From DG towards DQG, one inequality at a time: CNO, (7e, 6o)

The model geometry is linear, with these bond lengths in Å: C–N 1.21; N–O 1.20. H is the Coulomb Hamiltonian of 7 electrons in the 6 natural orbitals of a ²B₁ CASSCF/STO-3G solution, with 7 inner orbitals (7 a₁) kept full. This finite model is defined by its integrals in double precision, and its lower bounds say nothing about the continuum.

Orbitals (C2v labels; main atomic weights):
1 (b₂): π(N–O); O 2p 78%, N 2p 22%
2 (b₁): π(C–N, N–O); N 2p 63%, O 2p 21%
3 (b₂): mixed π; N 2p 45%, C 2p 39%
4 (b₁): mixed π; O 2p 73%, C 2p 20%
5 (b₂): π*(C–N); C 2p 61%, N 2p 33%
6 (b₁): π*(C–N); C 2p 64%, N 2p 30%

The determinant Φ with occupations |222100⟩ and unpaired spins up lies at −164.8160 hartree. E is H's lowest doublet eigenvalue, in millihartree (mEh) from there, and −E will be called the correlation energy. Starting from the DG lower bound, how much does each short violated inequality of type Q buy?

Energy bounds are rounded outwards (lower ones down, upper ones up). The gaps and percentages that follow come from the printed numbers.

⟨H⟩ is linear in the one- and two-electron density matrices (the moments), so its minimum under conditions that every state obeys is a lower bound, here certified in interval arithmetic. The minimizing moments are called the optimum. With annihilators a, occupations n = a†a and their total N, ⟨B†B⟩ ≥ 0 for any linear combination B of monomials aa (D), a†a† (Q) or a†a (G). With S_z = S = 1/2, the sum rules are ⟨X(N↑ − 4)⟩ = ⟨X(N↓ − 3)⟩ = ⟨XS₊⟩ = 0 for X = 1 or a†a.

Full CI (105 ²B₁ functions) gives a state Ψ with the leading weights |222100⟩ 0.914, |220120⟩ 0.022, |212101⟩ 0.013, |211111⟩ 0.012, |221011⟩ 0.010, |112210⟩ 0.0082 and occupations 1.987, 1.941, 1.923, 1.002, 0.090, 0.058. Another doublet has practically the same energy, so an optimum may resemble a mixture of states more than Ψ. Ψ proves E ≤ −95.18 and is numerically exact, so a lower bound's gap to that is its own slack. DG gives E ≥ −125.93, a gap of 32% of the correlation energy, and DQG gives E ≥ −110.95 (17%, in 0.2 s). Each step below finds a few monomials that expose a violation in the last optimum, imposes the condition on all their combinations (a small block of its matrix), and minimizes again. Progress is given as a share of the way from DG to DQG. Moments are uncertified, and those of the DG optimum include the occupations 1.815, 1.937, 1.573, 1.451, 0.112, 0.112.

Step 1. The optimum violates Q on orbitals 1 [π(N–O)], 2 [π(C–N, N–O)] and 3, 4 [mixed π]. Take B₁ = a†₃↓a†₄↓ and B₂ = a†₁↓a†₂↓.
rounded mean of | Ψ | DG
B₁†B₁ = (1−n₃↓)(1−n₄↓) = 1 − n₃↓ − n₄↓ + n₃↓n₄↓ | 0.037 | 0.045
B₂†B₂ = (1−n₁↓)(1−n₂↓) = 1 − n₁↓ − n₂↓ + n₁↓n₂↓ | 0.005 | 0.026
B₁†B₂ = a₄↓a₃↓a†₁↓a†₂↓ = a†₁↓a†₂↓a₄↓a₃↓ | 0.004 | 0.054
In the last column the cross term's size exceeds the Cauchy–Schwarz limit √(0.045×0.026) = 0.034. For B = B₁ − B₂, ⟨B†B⟩ = 0.045 + 0.026 − 2×0.054 = −0.037, against 0.034 in Ψ. Then E ≥ −125.40, up by 0.53, and 3.5% of the way.

Step 2. The optimum violates Q on orbitals 1 [π(N–O)], 3 [mixed π] and 5 [π*(C–N)]. Take B₁ = a†₃↓a†₅↑ and B₂ = a†₁↑a†₁↓.
rounded mean of | Ψ | after step 1
B₁†B₁ = (1−n₃↓)(1−n₅↑) = 1 − n₃↓ − n₅↑ + n₃↓n₅↑ | 0.016 | 0.329
B₂†B₂ = (1−n₁↑)(1−n₁↓) = 1 − n₁↑ − n₁↓ + n₁↑n₁↓ | 0.001 | 0.002
B₁†B₂ = a₅↑a₃↓a†₁↑a†₁↓ = a†₁↑a†₁↓a₅↑a₃↓ | −0.001 | −0.065
In the last column the cross term's size exceeds the Cauchy–Schwarz limit √(0.329×0.002) = 0.026. For B = B₁ + 4B₂, ⟨B†B⟩ = 0.329 + 16×0.002 − 8×0.065 = −0.159, against 0.024 in Ψ. Then E ≥ −124.66, up by 0.74, and 8.5% of the way.

Step 3. The optimum violates Q on orbitals 1 [π(N–O)], 2 [π(C–N, N–O)] and 3, 4 [mixed π]. Take B₁ = a†₂↓a†₃↓ and B₂ = a†₁↓a†₄↓.
rounded mean of | Ψ | after step 2
B₁†B₁ = (1−n₂↓)(1−n₃↓) = 1 − n₂↓ − n₃↓ + n₂↓n₃↓ | 0.005 | 0.018
B₂†B₂ = (1−n₁↓)(1−n₄↓) = 1 − n₁↓ − n₄↓ + n₁↓n₄↓ | 0.002 | 0.009
B₁†B₂ = a₃↓a₂↓a†₁↓a†₄↓ = a†₁↓a†₄↓a₃↓a₂↓ | −0.001 | 0.023
In the last column the cross term's size exceeds the Cauchy–Schwarz limit √(0.018×0.009) = 0.013. For B = B₁ − B₂, ⟨B†B⟩ = 0.018 + 0.009 − 2×0.023 = −0.019, against 0.009 in Ψ. Then E ≥ −124.50, up by 0.16, and 9.5% of the way.

Step 4. The optimum violates Q on orbitals 2 [π(C–N, N–O)] and 4 [mixed π]. For B = a†₂↓a†₄↓, B†B = (1−n₂↓)(1−n₄↓) = 1 − n₂↓ − n₄↓ + n₂↓n₄↓ has the mean 0.016 in Ψ, but −0.007 in that optimum. Then E ≥ −124.29, up by 0.21, and 11% of the way.

Step 5. The optimum violates Q on orbitals 2 [π(C–N, N–O)] and 6 [π*(C–N)]. For B = a†₂↑a†₆↑, B†B = (1−n₂↑)(1−n₆↑) = 1 − n₂↑ − n₆↑ + n₂↑n₆↑ has the rounded mean 0.000 in Ψ, but −0.007 in that optimum. Then E ≥ −123.69, up by 0.60, and 15% of the way.

Step 6. The optimum violates Q on orbitals 1 [π(N–O)], 3 [mixed π] and 5 [π*(C–N)]. Take B₁ = a†₁↓a†₅↓ and B₂ = a†₁↓a†₃↓.
rounded mean of | Ψ | after step 5
B₁†B₁ = (1−n₁↓)(1−n₅↓) = 1 − n₁↓ − n₅↓ + n₁↓n₅↓ | 0.000 | 0.149
B₂†B₂ = (1−n₁↓)(1−n₃↓) = 1 − n₁↓ − n₃↓ + n₁↓n₃↓ | 0.000 | −0.001
B₁†B₂ = −(1 − n₁↓)a†₃↓a₅↓ | 0.000 | 0.032
The last column's −0.001 for B₂ is already impossible, and the cross term makes it worse. For B = B₁ − 3B₂, ⟨B†B⟩ = 0.149 − 9×0.001 − 6×0.032 = −0.052, against 0.000 in Ψ. Then E ≥ −123.35, up by 0.34, and 17% of the way.

Step 7. The optimum violates Q on orbitals 3, 4 [mixed π] and 5, 6 [π*(C–N)]. Take B₁ = a†₅↑a†₆↑ and B₂ = a†₃↑a†₄↑.
rounded mean of | Ψ | after step 6
B₁†B₁ = (1−n₅↑)(1−n₆↑) = 1 − n₅↑ − n₆↑ + n₅↑n₆↑ | 0.923 | 0.890
B₂†B₂ = (1−n₃↑)(1−n₄↑) = 1 − n₃↑ − n₄↑ + n₃↑n₄↑ | 0.005 | −0.001
B₁†B₂ = a₆↑a₅↑a†₃↑a†₄↑ = a†₃↑a†₄↑a₆↑a₅↑ | 0.060 | 0.070
The last column's −0.001 for B₂ is already impossible, and the cross term makes it worse. For B = B₁ − 8B₂, ⟨B†B⟩ = 0.890 − 64×0.001 − 16×0.070 = −0.294, against 0.283 in Ψ. Then E ≥ −123.19, up by 0.16, and 18% of the way.

Step 8. The optimum violates Q on orbitals 1 [π(N–O)], 2 [π(C–N, N–O)] and 3, 4 [mixed π]. Take B₁ = a†₃↑a†₄↑ and B₂ = a†₁↑a†₂↑.
rounded mean of | Ψ | after step 7
B₁†B₁ = (1−n₃↑)(1−n₄↑) = 1 − n₃↑ − n₄↑ + n₃↑n₄↑ | 0.005 | 0.005
B₂†B₂ = (1−n₁↑)(1−n₂↑) = 1 − n₁↑ − n₂↑ + n₁↑n₂↑ | 0.000 | −0.001
B₁†B₂ = a₄↑a₃↑a†₁↑a†₂↑ = a†₁↑a†₂↑a₄↑a₃↑ | −0.001 | −0.010
The last column's −0.001 for B₂ is already impossible, and the cross term makes it worse. For B = B₁ + B₂, ⟨B†B⟩ = 0.005 − 0.001 − 2×0.010 = −0.016, against 0.003 in Ψ. Then E ≥ −123.04, up by 0.15, and 19% of the way.

Step 9. The optimum violates Q on orbitals 2 [π(C–N, N–O)], 4 [mixed π] and 6 [π*(C–N)]. Take B₁ = a†₆↑a†₆↓, B₂ = a†₄↑a†₄↓ and B₃ = a†₂↑a†₂↓.
rounded mean of | Ψ | after step 8
B₁†B₁ = (1−n₆↑)(1−n₆↓) = 1 − n₆↑ − n₆↓ + n₆↑n₆↓ | 0.951 | 0.920
B₂†B₂ = (1−n₄↑)(1−n₄↓) = 1 − n₄↑ − n₄↓ + n₄↑n₄↓ | 0.012 | 0.017
B₃†B₃ = (1−n₂↑)(1−n₂↓) = 1 − n₂↑ − n₂↓ + n₂↑n₂↓ | 0.008 | 0.010
B₁†B₂ = a₆↓a₆↑a†₄↑a†₄↓ = a†₄↑a†₄↓a₆↓a₆↑ | −0.002 | −0.073
B₁†B₃ = a₆↓a₆↑a†₂↑a†₂↓ = a†₂↑a†₂↓a₆↓a₆↑ | −0.077 | −0.104
B₂†B₃ = a₄↓a₄↑a†₂↑a†₂↓ = a†₂↑a†₂↓a₄↓a₄↑ | −0.001 | −0.007
For B = B₁ + 3B₂ + 4B₃, the last column gives ⟨B†B⟩ = 0.920 + 9×0.017 + 16×0.010 − 6×0.073 − 8×0.104 − 24×0.007 = −0.205, against 0.535 in Ψ. Then E ≥ −122.69, up by 0.35, and 22% of the way.

Step 10. The optimum violates Q on orbitals 1 [π(N–O)] and 5 [π*(C–N)]. For B = a†₁↑a†₅↑, B†B = (1−n₁↑)(1−n₅↑) = 1 − n₁↑ − n₅↑ + n₁↑n₅↑ has the rounded mean 0.000 in Ψ, but −0.005 in that optimum. Then E ≥ −122.45, up by 0.24, and 23% of the way.

Some later steps, taken in the same way:
step | type | the block's lowest eigenvalue | E ≥ | of the way | gap over −E
15 | Q | −0.0068 | −121.35 | 31% | 27%
20 | Q | −0.0031 | −120.87 | 34% | 27%
30 | Q | −0.0038 | −119.90 | 40% | 26%
40 | Q | −0.0022 | −119.20 | 45% | 25%

At step 10, withdrawing the block of step 1, 2, 3, 4, 5, 6, 7, 8, 9 or 10 would cost 0.40, 0.30, 0.23, 0.07, 0.50, 0.38, 0.02, 0.20, 0.35 or 0.24 mEh. After step 40, the whole matrix still has an eigenvalue of −0.030 in Q.